Partition function of an Ising spin glass on a bipyramid over an 11-gon

Spins σ = ±1 on sites a to m have H = −ΣJσσ′ over 33 bonds.
J = 1: ad, bc, bl, de, ef, fg, fm, gh, gm, hm, ij
J = −1: ac, ae, af, ah, ak, bm, dm, jm, kl, km, lm
J = 3: ab, ag, aj, al, cd, em, im, jk
J = −3: ai, cm, hi
Bound ln Z at kT = 3.

Bounds are rounded outwards (lower ones down, upper ones up), and the gaps between them come from the printed numbers.

As a trial state, keep only the tree ab, ag, ai, aj, al, cd, cm, em, fm, hi, im, jk. Correlations multiply along it, with t₁ = tanh(1/3) = 0.3215 and t₃ = tanh(1) = 0.7616, so the other bonds' J⟨σσ⟩ are: ac via im, −t₃³; ad via imc, t₃⁴; ae via im, t₃³; af via im, t₁t₃²; ah via i, −t₃²; ak via j, −t₃²; bc via aim, t₃⁴; bl via a, t₃²; bm via ai, t₃³; de via cm, −t₃³; dm via c, t₃²; ef via m, t₁t₃; fg via mia, −t₁t₃³; gh via ai, t₃³; gm via ai, −t₃³; hm via i, −t₃²; ij via a, −t₃²; jm via ai, t₃³; kl via ja, −t₃³; km via jai, t₃⁴; lm via ai, t₃³. Gibbs–Bogoliubov adds (t₁t₃ − 2t₃² + t₁t₃² + t₃³ − t₁t₃³ + 3t₃⁴)/T to 13 ln 2 + 11 ln cosh(1) + ln cosh(1/3), so ln Z ≥ 14.030. Retuning the tree's correlations gives 14.467, with fm moving most, to 0.64.

If a random tree contains each bond with probability ρ, then H is the mean of tree models with couplings J/ρ, and convexity bounds ln Z from above. With the three trees
ae, ag, ah, ai, bl, bm, cm, de, dm, fg, ij, kl
ab, ac, ad, af, ag, ak, em, fm, gh, hi, jk, lm
ab, aj, al, bc, cd, ef, em, gm, hm, im, jm, km
equally likely, ln Z ≤ 13 ln 2 + 2 ln cosh(3/2) + (22/3) ln cosh(1) + (8/3) ln cosh(3) ≤ 20.062. Weighting all spanning trees by Π|J| makes ρ = |J| times the effective resistance: it runs from about 0.21 on ac to about 0.63 on jk. The unrounded values give 19.714.

Any n sites can hold Σρ ≤ n − 1, and within that limit the best ρ evens out |J|/ρ. Taking the densest part each time, and then contracting it, gives the bonds among a, b, c, d, e, g, h, i, j, k, l, m, with Σ|J| = 51 for eleven tree bonds; then af, ef, fg, fm, with Σ|J| = 4 for one tree bond. So ln Z ≤ 13 ln 2 + 11 ln cosh(17/11) + ln cosh(4/3) ≤ 19.583, whatever the signs.

Splitting Z by the relative signs of some spins merges them into one, which feels the sum of their fields. Each line bounds one branch's ln Z with its own best ρ, after any constant ΣJσσ′/T among the merged spins.
a = m: field 2b − 4c + 2e + 4g + 2j − 2k + 2l; 12 ln 2 + 2 ln cosh(4/3) + 4 ln cosh(7/6) + 3 ln cosh(1) + 2 ln cosh(2/3) ≤ 13.714
a = −m: field 4b + 2c + 2d − 4e − 2f + 2g − 2h − 6i + 4j + 4l; 12 ln 2 + ln cosh(2) + 2 ln cosh(5/3) + 2 ln cosh(3/2) + 3 ln cosh(13/9) + ln cosh(4/3) + 2 ln cosh(7/6) ≤ 17.627
a = m = i: field 2b − 4c + 2e + 4g − 3h + 3j − 2k + 2l; 11 ln 2 + 5 ln cosh(4/3) + 2 ln cosh(7/6) + 2 ln cosh(1) + ln cosh(2/3) ≤ 13.3687
a = m = −i: field 2b − 4c + 2e + 4g + 3h + j − 2k + 2l; 11 ln 2 + 3 ln cosh(4/3) + 4 ln cosh(13/12) + 2 ln cosh(1) + ln cosh(2/3) ≤ 12.8164
a = −m = i: field 4b + 2c + 2d − 4e − 2f + 2g − 5h + 5j + 4l; −2 + 11 ln 2 + 2 ln cosh(5/3) + 2 ln cosh(3/2) + 3 ln cosh(13/9) + ln cosh(4/3) + 2 ln cosh(7/6) ≤ 13.6085
a = −m = −i: field 4b + 2c + 2d − 4e − 2f + 2g + h + 3j + 4l; 2 + 11 ln 2 + 2 ln cosh(3/2) + 3 ln cosh(13/9) + 2 ln cosh(7/6) + 2 ln cosh(1) + ln cosh(2/3) ≤ 15.9591
The table sums Z over these branches and those of further splits, giving each its own retuned tree for the lower bound. The spins are picked greedily for the upper bound, in an untimed search. Gaps are relative to ln Z − 13 ln 2, which by enumeration is 5.672.
spins merged | ln Z ≥ | ln Z ≤ | gap | time
am | 14.539 | 17.647 | 55% | 0.1 s
ami | 14.576 | 16.153 | 28% | 0.2 s
amid | 14.589 | 15.624 | 18% | 0.3 s
amidk | 14.614 | 15.184 | 10% | 0.5 s
amidkg | 14.665 | 14.795 | 2.3% | 0.9 s
amidkgb | 14.670 | 14.710 | 0.71% | 1 s
amidkgbe | 14.683 | 14.684 | 0.018% | 0.3 s

Of 22 rings of 3 bonds, 12 are frustrated; of 77 rings of 4 bonds, 34 are frustrated. Enumeration gives the levels −37 (×2), −33 (×12), −29 (×32), −27 (×2), … and ln Z = 14.683. Bethe's choice ρ = 1 gives 14.983, which the bounds already show to be too high. At other temperatures, without branching, ln Z is bounded as follows.
T | tree ≥ | exact | reweighted ≤
12 | 9.35 | 9.42 | 9.87
6 | 10.36 | 10.59 | 12.22
3/2 | 25.71 | 25.77 | 37.39
3/4 | 50.05 | 50.06 | 74.03